A ladder of bounds on the lowest ¹Σ⁺, ³Σ⁺ and ³Π levels of LiHeH⁴⁺ (line, R = 2 bohr)

Two electrons move in the continuum around fixed nuclei: Li, He and H lie on a line in that order, with spacing R, where R = 2. In atomic units Ĥ = h₁ + h₂ + 1/r₁₂, with h = −∇²/2 − 3/r_Li − 2/r_He − 1/r_H. Energies omit the nuclear repulsion, 2/2 + 6/2 + 3/4 = 4.75. The point group is C∞v, of whose rotations about the z axis only multiples of 45° are used to sort the states. In each of the sectors ¹Σ⁺ (totally symmetric), ³Σ⁺ and ³Π (transforming like x), the levels are E₀ ≤ E₁ ≤ …, with each multiplet counted once. Enclose E₀.

Bounds are rounded outwards (lower ones and ρ down, upper ones up). Percentage gaps come from the printed numbers.

The simplest bound unites the centres. With the hydrogen-like g_A = −∇²/2 − 6/r_A, h = (1/2)g_Li + (1/3)g_He + (1/6)g_H, so dropping the repulsion and filling each g's shells gives at least −36 for singlets (1s²) and −22.5 for triplets (1s 2s). The states of h below −1.39 are counted by the eigenvalues above 1 of its Birman–Schwinger kernel. Expanding that in 1518 Sturmians, with a bound on the rest, shows that eigenvalue number 13 is at most 0.96, so there are only 12: 6×σ + 2×π + δ. Gaussian orbitals |i⟩ approximate those, and 2×π + 5×σ more, marked °, allow for correlation. Bounds on their residuals prove h ≥ Σ eᵢ|i⟩⟨i| − 1.39(1 − P), where P projects on all 21. These are the main ones used below, with their radius about the centre of charge, their mean inverse distance from each kind of centre (which shows where they sit) and their e:

orbital | √⟨r²⟩ | ⟨1/r_Li⟩ | ⟨1/r_He⟩ | ⟨1/r_H⟩ | e
1σ | 1.42 | 2.98 | 0.51 | 0.25 | −5.763
2σ | 1.03 | 0.57 | 2.01 | 0.48 | −3.994
3σ | 1.94 | 0.65 | 0.73 | 0.70 | −2.372
1π | 1.79 | 0.73 | 0.58 | 0.30 | −2.357
4σ | 2.4 | 0.61 | 0.65 | 0.50 | −2.064
5σ | 2.6 | 0.70 | 0.51 | 0.47 | −1.976
2π | 2.2 | 0.54 | 0.59 | 0.39 | −1.795
3π° | 2.0 | 0.60 | 0.88 | 0.36 | −1.202
4π° | 2.1 | 1.18 | 0.58 | 0.30 | −0.859

¹Σ⁺ has 11·12/2 (σ⊗σ) + 4·5/2 (π⊗π) + 1·2/2 (δ⊗δ) = 77 configurations. ³Σ⁺ has 11·10/2 (σ⊗σ) + 4·3/2 (π⊗π) = 61 configurations. ³Π has 11·4 (σ⊗π) + 4·1 (π⊗δ) = 48 configurations. Without repulsion a configuration has its bare energy, the sum of its e. A state with an electron outside P is only known to lie above −5.763 − 1.39 = −7.153, a ceiling on every bound from these orbitals. Bazley's projection restores part of the repulsion: by Cauchy–Schwarz, 1/r₁₂ is at least the operator that is (Q r₁₂ Q)⁻¹ on a set Q of configurations and 0 elsewhere, so that replacement lowers every level.

Alone in Q, a configuration is lifted by 1/⟨r₁₂⟩, which is less than its true ⟨1/r₁₂⟩, while the others stay at their bare energies. The lowest few are:

sector | configuration | bare | ⟨r₁₂⟩ | bare + 1/⟨r₁₂⟩ | ⟨1/r₁₂⟩
¹Σ⁺ | (1σ)² | −5.763 − 5.763 = −11.526 | 0.7397 | −10.17 | 1.86
¹Σ⁺ | 1σ 2σ | −5.763 − 3.994 = −9.757 | 2.022 | −9.26 | 0.582
¹Σ⁺ | 1σ 3σ | −5.763 − 2.372 = −8.135 | 2.438 | −7.72 | 0.652
¹Σ⁺ | (2σ)² | −3.994 − 3.994 = −7.988 | 1.091 | −7.07 | 1.26
³Σ⁺ | 1σ 2σ | −5.763 − 3.994 = −9.757 | 2.064 | −9.27 | 0.529
³Σ⁺ | 1σ 3σ | −5.763 − 2.372 = −8.135 | 2.498 | −7.73 | 0.543
³Σ⁺ | 1σ 4σ | −5.763 − 2.064 = −7.827 | 2.542 | −7.43 | 0.490
³Σ⁺ | 1σ 5σ | −5.763 − 1.976 = −7.739 | 2.253 | −7.30 | 0.606
³Π | 1σ 1π | −5.763 − 2.357 = −8.120 | 1.798 | −7.56 | 0.668
³Π | 1σ 2π | −5.763 − 1.795 = −7.558 | 2.511 | −7.16 | 0.500
³Π | 1σ 3π° | −5.763 − 1.202 = −6.965 | 2.267 | −6.52 | 0.556
³Π | 1σ 4π° | −5.763 − 0.859 = −6.622 | 1.798 | −6.07 | 0.866

With Q made of all configurations of the lowest orbitals (9.9 s in all), each sector's first two levels are bounded as follows:

orbitals | size of Q in ¹Σ⁺ | E₀ ≥ | E₁ ≥ | size of Q in ³Σ⁺ | E₀ ≥ | E₁ ≥ | size of Q in ³Π | E₀ ≥ | E₁ ≥
1 | 1 | −10.175 | −9.757 | 0 | −9.757 | −8.135 | 0 | −8.120 | −7.558
2 | 3 | −10.166 | −9.244 | 1 | −9.273 | −8.135 | 0 | −8.120 | −7.558
3 | 6 | −10.158 | −9.226 | 3 | −9.261 | −7.827 | 0 | −8.120 | −7.558
5 | 7 | −10.155 | −9.225 | 3 | −9.261 | −7.827 | 3 | −7.564 | −7.558
7 | 16 | −10.126 | −9.222 | 10 | −9.257 | −7.727 | 5 | −7.561 | −7.558
12 | 25 | −10.116 | −9.215 | 16 | −9.253 | −7.720 | 14 | −7.558 | ceiling
17 | 39 | −10.087 | −9.210 | 27 | −9.250 | −7.718 | 32 | −7.538 | ceiling
21 | 77 | −9.988 | −9.191 | 61 | −9.242 | −7.710 | 48 | −7.534 | ceiling

For a normalized ψ of K symmetrized correlated Gaussians, λ = ⟨Ĥ⟩ is an upper bound and r = (Ĥ − λ)ψ is the residual. If λ < ρ ≤ E₁, then (Ĥ − E₀)(Ĥ − ρ) ≥ 0, which gives Temple's E₀ ≥ λ − ‖r‖²/(ρ − λ). Even with half its kinetic energy, h is certified to stay above −11.9. So with T the electrons' kinetic energy and any s > 0, Ĥ + c ≥ (T + s)/2 for c = 23.8 + s/2. Dividing the product by Ĥ + c discounts the residual's short wavelengths, and gives the weighted bound E₀ ≥ λ − μ(ρ + c)/(ρ − λ) for a certified μ ≥ 2⟨r|(T + s)⁻¹|r⟩. Both norms are rounded up far enough to cover the rounding of λ.

¹Σ⁺ has ρ = −9.191, s = 5 and c = 26.3:

K | λ | ‖r‖² | μ | Temple's bound | weighted bound | seconds
4 | −9.766 | 23.2 | 0.118 | −50.2 | −13.278 | 0.05
8 | −9.818 | 13.8 | 0.0426 | −31.9 | −10.981 | 0.1
16 | −9.843 | 8.97 | 0.0123 | −23.7 | −10.166 | 0.3
32 | −9.8487 | 3.64 | 0.00145 | −15.39 | −9.8865 | 0.7
64 | −9.84936 | 1.31 | 0.000137 | −11.84 | −9.85293 | 1.6
128 | −9.849412 | 0.601 | 9.75×10⁻⁶ | −10.763 | −9.849666 | 6.0
256 | −9.8494161 | 0.317 | 1.36×10⁻⁶ | −10.331 | −9.8494515 | 22

In the last row ρ − λ = 0.6584161, so the weighted bound subtracts 1.36×10⁻⁶·17.109/0.6584161 ≤ 0.0000354.

³Σ⁺ has ρ = −7.71, s = 5 and c = 26.3:

K | λ | ‖r‖² | μ | Temple's bound | weighted bound | seconds
4 | −9.126 | 21.2 | 0.188 | −24.1 | −11.595 | 0.05
8 | −9.210 | 13.3 | 0.0451 | −18.08 | −9.769 | 0.1
16 | −9.231 | 7.33 | 0.0103 | −14.06 | −9.357 | 0.2
32 | −9.2362 | 3.85 | 0.00162 | −11.76 | −9.2560 | 0.6
64 | −9.23687 | 1.29 | 0.000150 | −10.082 | −9.23870 | 1.7
128 | −9.236933 | 0.518 | 1.35×10⁻⁵ | −9.577 | −9.237098 | 5.5
256 | −9.2369377 | 0.260 | 1.88×10⁻⁶ | −9.408 | −9.2369606 | 21

In the last row ρ − λ = 1.5269377, so the weighted bound subtracts 1.88×10⁻⁶·18.59/1.5269377 ≤ 0.0000229.

³Π has ρ = −7.153, s = 5 and c = 26.3 (its Gaussians also reach ³Φ, which Bazley's bound puts above −7.153):

K | λ | ‖r‖² | μ | Temple's bound | weighted bound | seconds
4 | −7.432 | 16.3 | 0.0986 | −65.9 | −14.199 | 0.08
8 | −7.496 | 10.6 | 0.0364 | −38.4 | −9.528 | 0.2
16 | −7.515 | 5.83 | 0.00957 | −23.7 | −8.022 | 0.4
32 | −7.5199 | 3.37 | 0.00184 | −16.71 | −7.6160 | 1.0
64 | −7.5207 | 1.51 | 0.000319 | −11.63 | −7.5374 | 2.8
128 | −7.52084 | 0.635 | 5.58×10⁻⁵ | −9.25 | −7.52375 | 10
256 | −7.520867 | 0.416 | 1.49×10⁻⁵ | −8.66 | −7.521643 | 36

In the last row ρ − λ = 0.367867, so the weighted bound subtracts 1.49×10⁻⁵·19.147/0.367867 ≤ 0.000776.

Here are the lower bounds together. In brackets is each one's gap to the best upper bound, relative to the ionization energy (the ion's ground energy, from a separate trial function, less this level's upper bound: −5.762 + 9.849 = 4.087 for ¹Σ⁺, −5.762 + 9.236 = 3.474 for ³Σ⁺, −5.762 + 7.520 = 1.758 for ³Π).

method | ¹Σ⁺ | ³Σ⁺ | ³Π
united centres | −36 (640%) | −22.5 (382%) | −22.5 (852%)
bare | −11.526 (41%) | −9.757 (15%) | −8.120 (34%)
Bazley, one configuration | −10.175 (8.0%) | −9.273 (1.0%) | −7.564 (2.5%)
Bazley, 21 orbitals | −9.988 (3.4%) | −9.242 (0.15%) | −7.534 (0.75%)
Temple | −10.331 (12%) | −9.408 (4.9%) | −8.66 (65%)
weighted | −9.8494515 (0.00087%) | −9.2369606 (0.00066%) | −7.521643 (0.044%)
E₀ ∈ | [−9.8494515, −9.8494161] | [−9.2369606, −9.2369377] | [−7.521643, −7.520867]

³Σ⁺ − ¹Σ⁺ is in [0.6124555, 0.6125138], and the first row whose bound on ³Σ⁺ proves that order is "bare". ³Π − ¹Σ⁺ is in [2.3277731, 2.3285845], and the first row whose bound on ³Π proves that order is "bare". Adding 4.75 for the centres puts ¹Σ⁺ above −5.100, at least 2.122 above separated ground-state Li⁺ + He²⁺ + H⁺ (at most −(3 − 5/16)² ≤ −7.222, by a screened 1s² trial function). Adding 4.75 for the centres puts ³Σ⁺ above −4.487, at least 2.013 above separated ground-state Li²⁺ + He⁺ + H⁺ (−9/2 − 2 = −6.5). The lowest triplet is ³Σ⁺, as the same methods give ³Π ≥ −7.521643 and at least −7.153 in every other sector. The last trial functions have these means, which are not bounds (Σ runs over the electrons, and equivalent centres are averaged):

state | kinetic energy | r₁₂ | 1/r₁₂ | Σ1/r_Li | Σ1/r_He | Σ1/r_H
¹Σ⁺ | 6.991 | 0.969 | 1.457 | 5.153 | 1.157 | 0.526
³Σ⁺ | 6.634 | 2.14 | 0.507 | 3.522 | 2.532 | 0.750
³Π | 5.371 | 2.23 | 0.529 | 3.519 | 1.133 | 0.598